Interstitial ordering on the fcc lattice, with V₁, W₁ and W₂

The infinite fcc lattice consists of the integer points (x, y, z) with x + y + z even, with metric R² = x² + y² + z². Each site has an occupation n = 0 or 1, and H = Σ V nᵢnⱼ + Σ W nᵢnⱼnₖ, counting each pair once, with couplings labelled by symmetry class. The particles model guest atoms in the octahedral holes of an fcc host, ignoring any lower symmetry of the host. W₁ acts on every image of the equilateral triangle (0,0,0), (1,1,0), (1,0,1) (8 per site). W₂ acts on every image of the right triangle (0,0,0), (2,0,0), (1,1,0) (12 per site).

class | R² | example | pairs per site
1 | 2 | (0,0,0) to (1,1,0) | 6

Bound the least energy per site E₀ at each filling θ from 0 to 1, for (V₁, W₁, W₂) = (8, 3, −2), (12, −2, −3), (12, 7, −6), (−4, −1, 2), (4, 2, 1), (4, 1, 2), (−4, 2, 1), (−10, 2, 3), (−12, 6, 1) and (−6, 1, 1).

With spatial averages θ = ⟨n⟩, P = ⟨nᵢnⱼ⟩ and T = ⟨nᵢnⱼnₖ⟩, the energy per site is E = 6V₁P₁ + 8W₁T₁ + 12W₂T₂. An inequality that holds in every state of a small cluster can be averaged over all the cluster's symmetry images. That makes it a linear constraint on these moments in any configuration, periodic or not. Below, a, b, c, … are the values on a cluster's sites, in order, and brackets give the classes of their pairs. Coexisting domains of two structures attain the chord between their points (θ, E). Kanamori's method proves a chord to be E₀ by writing E minus the chord as a sum of nonnegative terms.

For (8, 3, −2), E = 48P₁ + 24T₁ − 24T₂. A search of periodic cells suggests these structures, with moments (θ, P₁, T₁, T₂):
I: the empty lattice; (0, 0, 0, 0); E = 0
II: particles only at (0,0,0), with periods (2,0,0), (0,2,0), (0,0,2) (4-site cell); (1/4, 0, 0, 0); E = 0
III: particles only where y ≡ 0 mod 2 (2-site cell); (1/2, 1/6, 0, 1/6); E = 4
IV: vacancies only at (0,0,0), with periods (2,0,0), (0,2,0), (0,0,2) (4-site cell); (3/4, 1/2, 1/4, 1/2); E = 18
V: the full lattice; (1, 1, 1, 1); E = 48

On the right triangle a (0,0,0), b (2,0,0), c (1,1,0) [ac, bc in class 1; abc in T₂], ⟨ac(1−b) + bc(1−a)⟩ = 2P₁ − 2T₂, so L₁ = P₁ − T₂ ≥ 0.
Chord I–II is exact, as E = 24L₁ + 24P₁ + 24T₁ ≥ 0.
On the regular tetrahedron a (0,0,0), b (1,1,0), c (1,0,1), d (0,1,1) [all pairs in class 1], the integer N = a+b+c+d has ⟨N⟩ = 4θ and ⟨N²⟩ = 4θ + 12P₁, so (N−1)(N−2) ≥ 0 gives L₂ = 1 − 4θ + 6P₁ ≥ 0.
Chord II–III is exact, as E − (16θ − 4) = 24L₁ + 4L₂ + 24T₁ ≥ 0.
On (0,0,0), (1,1,0), (1,0,1) [all pairs in class 1; abc in T₁], L₃ = ⟨(1−a)(1−b)(1−c)⟩ = 1 − 3θ + 3P₁ − T₁ ≥ 0.
On the regular tetrahedron a (0,0,0), b (1,1,0), c (1,0,1), d (0,1,1), add these lines, whose means follow the arrows:
  a + b + c + d → 4θ
  −2(ab + ac + ad + bc + bd + cd) → −12P₁
  3(abc + abd + acd + bcd) → 12T₁
Over 2⁴ states the least sum is 0, so L₄ = θ − 3P₁ + 3T₁ ≥ 0.
Chord III–IV is exact, as E − (56θ − 24) = 24L₁ + 24L₃ + 16L₄ ≥ 0.
On the sites of L₃, ⟨a(1−b)(1−c) + b(1−a)(1−c) + c(1−a)(1−b)⟩ = 3θ − 6P₁ + 3T₁, so L₅ = θ − 2P₁ + T₁ ≥ 0.
Chord IV–V is exact, as E − (120θ − 72) = 24L₁ + 72L₃ + 96L₅ ≥ 0.

So at chemical potential μ the ground state has θ = 1/4 for 0 < μ < 16, θ = 1/2 for 16 < μ < 56 and θ = 3/4 for 56 < μ < 120. A linear program at fixed θ also bounds E₀, starting from the range that the one-site moment leaves each term alone (Fréchet's inequalities). The table gives its bound at the θ of II, III and IV as larger clusters are admitted, and the worst gap there, relative to the 9 by which IV beats a random arrangement with the same θ, which has E = 27.

θ | 1/4 | 1/2 | 3/4 | gap
each term alone (Fréchet) | −6 | −12 | 12 | 178%
plus L on ≤ 3 sites | 0 | 4 | 18 | 0
plus L on ≤ 4 sites | 0 | 4 | 18 | 0

For (12, −2, −3), E = 72P₁ − 16T₁ − 36T₂. The candidates are:
I: θ = 0, E = 0
II: θ = 1/4, E = 0
III: θ = 1/2, E = 6
V: θ = 1, E = 20

On the sites of L₃, ⟨ab(1−c) + ac(1−b) + bc(1−a)⟩ = 3P₁ − 3T₁, so L₆ = P₁ − T₁ ≥ 0.
Chord I–II is exact, as E = 36L₁ + 16L₆ + 20P₁ ≥ 0.
On the sites of L₄, add:
  −4(a + b + c + d) → −16θ
  4(ab + ac + ad + bc + bd + cd) → 24P₁
  −3(abc + abd + acd + bcd) → −12T₁
Over 2⁴ states the least sum is −4, so L₇ = 1 − 4θ + 6P₁ − 3T₁ ≥ 0.
Chord II–III is exact, as E − (24θ − 6) = 36L₁ + (2/3)L₂ + (16/3)L₇ ≥ 0.
Chord III–V is exact, as E − (28θ − 8) = 36L₁ + 4L₃ + 4L₇ ≥ 0.
So θ = 1/4 for 0 < μ < 24 and θ = 1/2 for 24 < μ < 28. At θ = 1/2 the linear program's bound, with Fréchet's inequalities always kept, drops from 6 to −6 without L₁ and 5 without L₇. No other single L matters there.

For (12, 7, −6), E = 72P₁ + 56T₁ − 72T₂. The candidates are:
I: θ = 0, E = 0
III: θ = 1/2, E = 0
IV: θ = 3/4, E = 14
V: θ = 1, E = 56

Chord I–III is exact, as E = 72L₁ + 56T₁ ≥ 0.
Chord III–IV is exact, as E − (56θ − 28) = 72L₁ + 28L₃ + 28L₄ ≥ 0.
Chord IV–V is exact, as E − (168θ − 112) = 72L₁ + 112L₃ + 168L₅ ≥ 0.
So θ = 1/2 for 0 < μ < 56 and θ = 3/4 for 56 < μ < 168. At θ = 3/4 the linear program's bound drops from 14 to −4 without L₁. No other single L matters there.

For (−4, −1, 2), E = −24P₁ − 8T₁ + 24T₂. The candidates are:
I: θ = 0, E = 0
VI: particles only where x + y − z ≡ 0 mod 4 (2-site cell); (1/2, 1/4, 1/8, 0); E = −7
VII: vacancies only where 3x + 5y − z ≡ 0, 4 mod 12 (6-site cell); (2/3, 5/12, 1/4, 1/6); E = −8
V: θ = 1, E = −8

On the sites of L₁, L₈ = ⟨c(1−a)(1−b)⟩ = θ − 2P₁ + T₂ ≥ 0.
On the tetrahedron a (0,0,0), b (2,0,0), c (1,1,0), d (1,0,1) [cd in class 1; abc, abd in T₂; acd, bcd in T₁], ⟨abc(1−d) + abd(1−c) + 2cd(1−a)(1−b)⟩ = 2P₁ − 4T₁ + 2T₂, so L₉ = P₁ − 2T₁ + T₂ ≥ 0.
Chord I–VI is exact, as E + 14θ = 14L₈ + 4L₉ + 6T₂ ≥ 0.
On the square a (1,−1,0), b (0,0,0), c (2,0,0), d (1,1,0), add:
  −(a + b + c + d) → −4θ
  abc + abd + acd + bcd → 4T₂
Over 2⁴ states the least sum is −2, so L₁₀ = 1 − 2θ + 2T₂ ≥ 0.
On a (1,−1,0), b (0,0,0), c (2,0,0), d (1,1,0), e (1,0,1), add:
  −(a + b + c + d) − 2e → −6θ
  2(ae + be + ce + de) → 8P₁
  −2(abe + ace + bde + cde) → −8T₁
  abc + abd + acd + bcd → 4T₂
Over 2⁵ states the least sum is −2, so L₁₁ = 1 − 3θ + 4P₁ − 4T₁ + 2T₂ ≥ 0.
Chord VI–VII is exact, as E − (−6θ − 4) = 16L₈ + 2L₁₀ + 2L₁₁ ≥ 0.
Chord VII–V is exact, as E + 8 = 8L₃ + 24L₈ ≥ 0.
So θ = 1/2 for −14 < μ < −6 and θ = 2/3 for −6 < μ < 0. At θ = 1/2 the linear program's bound drops from −7 to −28/3 without L₈. No other single L matters there.

For (4, 2, 1), E = 24P₁ + 16T₁ + 12T₂. The candidates are:
I: θ = 0, E = 0
II: θ = 1/4, E = 0
VIII: particles only where x − z ≡ 0 mod 3 (3-site cell); (1/3, 1/18, 0, 0); E = 4/3
IX: particles only where 2x + z ≡ 0, 1 mod 4 (4-site cell); (1/2, 1/6, 0, 1/12); E = 5
X: vacancies only where x − z ≡ 0 mod 3 (3-site cell); (2/3, 7/18, 1/6, 2/9); E = 44/3
XI: vacancies only where 2x + z ≡ 0 mod 4 (4-site cell); (3/4, 1/2, 1/4, 5/12); E = 21
XII: vacancies only where 3x + 5y − z ≡ 0 mod 12 (6-site cell); (5/6, 2/3, 1/2, 1/2); E = 30
V: θ = 1, E = 52

Chord I–II is exact, as E = 24P₁ + 16T₁ + 12T₂ ≥ 0.
Chord II–VIII is exact, as E − (16θ − 4) = 4L₂ + 16T₁ + 12T₂ ≥ 0.
On the regular octahedron a (1,0,−1), b (1,−1,0), c (0,0,0), d (2,0,0), e (1,1,0), f (1,0,1), add:
  −(a + b + c + d + e + f) → −6θ
  abc + abd + ace + ade + bcf + bdf + cef + def → 8T₁
  abe + abf + acd + acf + adf + aef + bcd + bce + bde + bef + cde + cdf → 12T₂
Over 2⁶ states the least sum is −2, so L₁₂ = 1 − 3θ + 4T₁ + 6T₂ ≥ 0.
Chord VIII–IX is exact, as E − (22θ − 6) = 4L₂ + 2L₁₂ + 8T₁ ≥ 0.
On the sites of L₁₂, add:
  −3(a + b + c + d + e + f) → −18θ
  abc + abd + ace + ade + bcf + bdf + cef + def → 8T₁
  abe + abf + acd + acf + adf + aef + bcd + bce + bde + bef + cde + cdf → 12T₂
Over 2⁶ states the least sum is −8, so L₁₃ = 4 − 9θ + 4T₁ + 6T₂ ≥ 0.
Chord IX–X is exact, as E − (58θ − 24) = 16L₃ + 8L₄ + 2L₁₃ ≥ 0.
On the sites of L₁₂, add:
  8(a + b + c + d + e + f) → 48θ
  −10(ab + ac + ad + ae + bc + bd + bf + ce + cf + de + df + ef) → −120P₁
  7(abc + abd + ace + ade + bcf + bdf + cef + def) → 56T₁
  2(abe + abf + acd + acf + adf + aef + bcd + bce + bde + bef + cde + cdf) → 24T₂
Over 2⁶ states the least sum is 0, so L₁₄ = 6θ − 15P₁ + 7T₁ + 3T₂ ≥ 0.
Chord X–XI is exact, as E − (76θ − 36) = 36L₃ + 8L₄ + 4L₁₄ ≥ 0.
Chord XI–XII is exact, as E − (108θ − 60) = 60L₃ + 48L₅ + 4L₁₄ ≥ 0.
Chord XII–V is exact, as E − (132θ − 80) = 80L₃ + 96L₅ + 12L₈ ≥ 0.
So θ = 1/4 for 0 < μ < 16, θ = 1/3 for 16 < μ < 22, θ = 1/2 for 22 < μ < 58, θ = 2/3 for 58 < μ < 76, θ = 3/4 for 76 < μ < 108 and θ = 5/6 for 108 < μ < 132.

For (4, 1, 2), E = 24P₁ + 8T₁ + 24T₂. The candidates are:
I: θ = 0, E = 0
II: θ = 1/4, E = 0
VIII: θ = 1/3, E = 4/3
IX: θ = 1/2, E = 6
X: θ = 2/3, E = 16
XII: θ = 5/6, E = 32
V: θ = 1, E = 56

Chord I–II is exact, as E = 24P₁ + 8T₁ + 24T₂ ≥ 0.
Chord II–VIII is exact, as E − (16θ − 4) = 4L₂ + 8T₁ + 24T₂ ≥ 0.
Chord VIII–IX is exact, as E − (28θ − 8) = (4/3)L₂ + (8/3)L₇ + 4L₁₂ ≥ 0.
Chord IX–X is exact, as E − (60θ − 24) = 8L₃ + 4L₁₃ ≥ 0.
Chord X–XII is exact, as E − (96θ − 48) = 48L₃ + 8L₁₄ ≥ 0.
Chord XII–V is exact, as E − (144θ − 88) = 88L₃ + 96L₅ + 24L₈ ≥ 0.
So θ = 1/4 for 0 < μ < 16, θ = 1/3 for 16 < μ < 28, θ = 1/2 for 28 < μ < 60, θ = 2/3 for 60 < μ < 96 and θ = 5/6 for 96 < μ < 144. At θ = 2/3 the linear program's bound drops from 16 to 136/9 without L₃. No other single L matters there.

For (−4, 2, 1), E = −24P₁ + 16T₁ + 12T₂. The candidates are:
I: θ = 0, E = 0
VI: θ = 1/2, E = −4
X: θ = 2/3, E = −4
XII: θ = 5/6, E = −2
V: θ = 1, E = 4

On the tetrahedron a (0,0,0), b (2,0,0), c (1,1,0), d (1,0,1) [ac, ad, bc, bd, cd in class 1; abc, abd in T₂; acd, bcd in T₁], ⟨2abcd + c(1−a)(1−b)(1−d) + d(1−a)(1−b)(1−c)⟩ = 2θ − 6P₁ + 4T₁ + 2T₂, so L₁₅ = θ − 3P₁ + 2T₁ + T₂ ≥ 0.
Chord I–VI is exact, as E + 8θ = 8L₁₅ + 4T₂ ≥ 0.
On the sites of L₁₁, add:
  3e → 3θ
  −2(ae + be + ce + de) → −8P₁
  abe + ace + bde + cde → 4T₁
  ade + bce → 2T₂
Over 2⁵ states the least sum is 0, so L₁₆ = 3θ − 8P₁ + 4T₁ + 2T₂ ≥ 0.
Chord VI–X is exact, as E + 4 = L₁₃ + 3L₁₆ ≥ 0.
Chord X–XII is exact, as E − (12θ − 12) = 12L₃ + 4L₁₄ ≥ 0.
Chord XII–V is exact, as E − (36θ − 32) = 32L₃ + 48L₅ + 12L₈ ≥ 0.
So θ = 1/2 for −8 < μ < 0, θ = 2/3 for 0 < μ < 12 and θ = 5/6 for 12 < μ < 36.

For (−10, 2, 3), E = −60P₁ + 16T₁ + 36T₂. The candidates are:
I: θ = 0, E = 0
VI: θ = 1/2, E = −13
VII: θ = 2/3, E = −15
XII: θ = 5/6, E = −14
V: θ = 1, E = −8

Chord I–VI is exact, as E + 26θ = 18L₈ + 8L₁₅ + 10T₂ ≥ 0.
Chord VI–VII is exact, as E − (−12θ − 7) = 21L₈ + (7/4)L₁₃ + (9/4)L₁₆ ≥ 0.
Chord VII–XII is exact, as E − (6θ − 19) = 19L₃ + 21L₈ + 5L₁₄ ≥ 0.
Chord XII–V is exact, as E − (36θ − 44) = 44L₃ + 60L₅ + 36L₈ ≥ 0.
So θ = 1/2 for −26 < μ < −12, θ = 2/3 for −12 < μ < 6 and θ = 5/6 for 6 < μ < 36.

For (−12, 6, 1), E = −72P₁ + 48T₁ + 12T₂. The candidates are:
I: θ = 0, E = 0
X: θ = 2/3, E = −52/3
XI: θ = 3/4, E = −19
XII: θ = 5/6, E = −18
V: θ = 1, E = −12

Chord I–X is exact, as E + 26θ = 8L₄ + 6L₁₆ ≥ 0.
Chord X–XI is exact, as E − (−20θ − 4) = 4L₃ + 8L₄ + 4L₁₄ ≥ 0.
Chord XI–XII is exact, as E − (12θ − 28) = 28L₃ + 48L₅ + 4L₁₄ ≥ 0.
Chord XII–V is exact, as E − (36θ − 48) = 48L₃ + 96L₅ + 12L₈ ≥ 0.
So θ = 2/3 for −26 < μ < −20, θ = 3/4 for −20 < μ < 12 and θ = 5/6 for 12 < μ < 36. At θ = 3/4 the linear program's bound drops from −19 to −39/2 without L₁₄. No other single L matters there.

For (−6, 1, 1), E = −36P₁ + 8T₁ + 12T₂. The candidates are:
I: θ = 0, E = 0
XII: θ = 5/6, E = −14
V: θ = 1, E = −16

Chord I–XII is exact, as E + (84/5)θ = (12/5)L₅ + (48/5)L₈ + (4/5)L₁₄ ≥ 0.
Chord XII–V is exact, as E − (−12θ − 4) = 4L₃ + 12L₅ + 12L₈ ≥ 0.
So θ = 5/6 for −84/5 < μ < −12. At θ = 5/6 the linear program's bound drops from −14 to −100/7 without L₅ and −74/5 without L₈. No other single L matters there.

The searches whose results were kept took 0.3 s, with candidate clusters and inequalities already listed.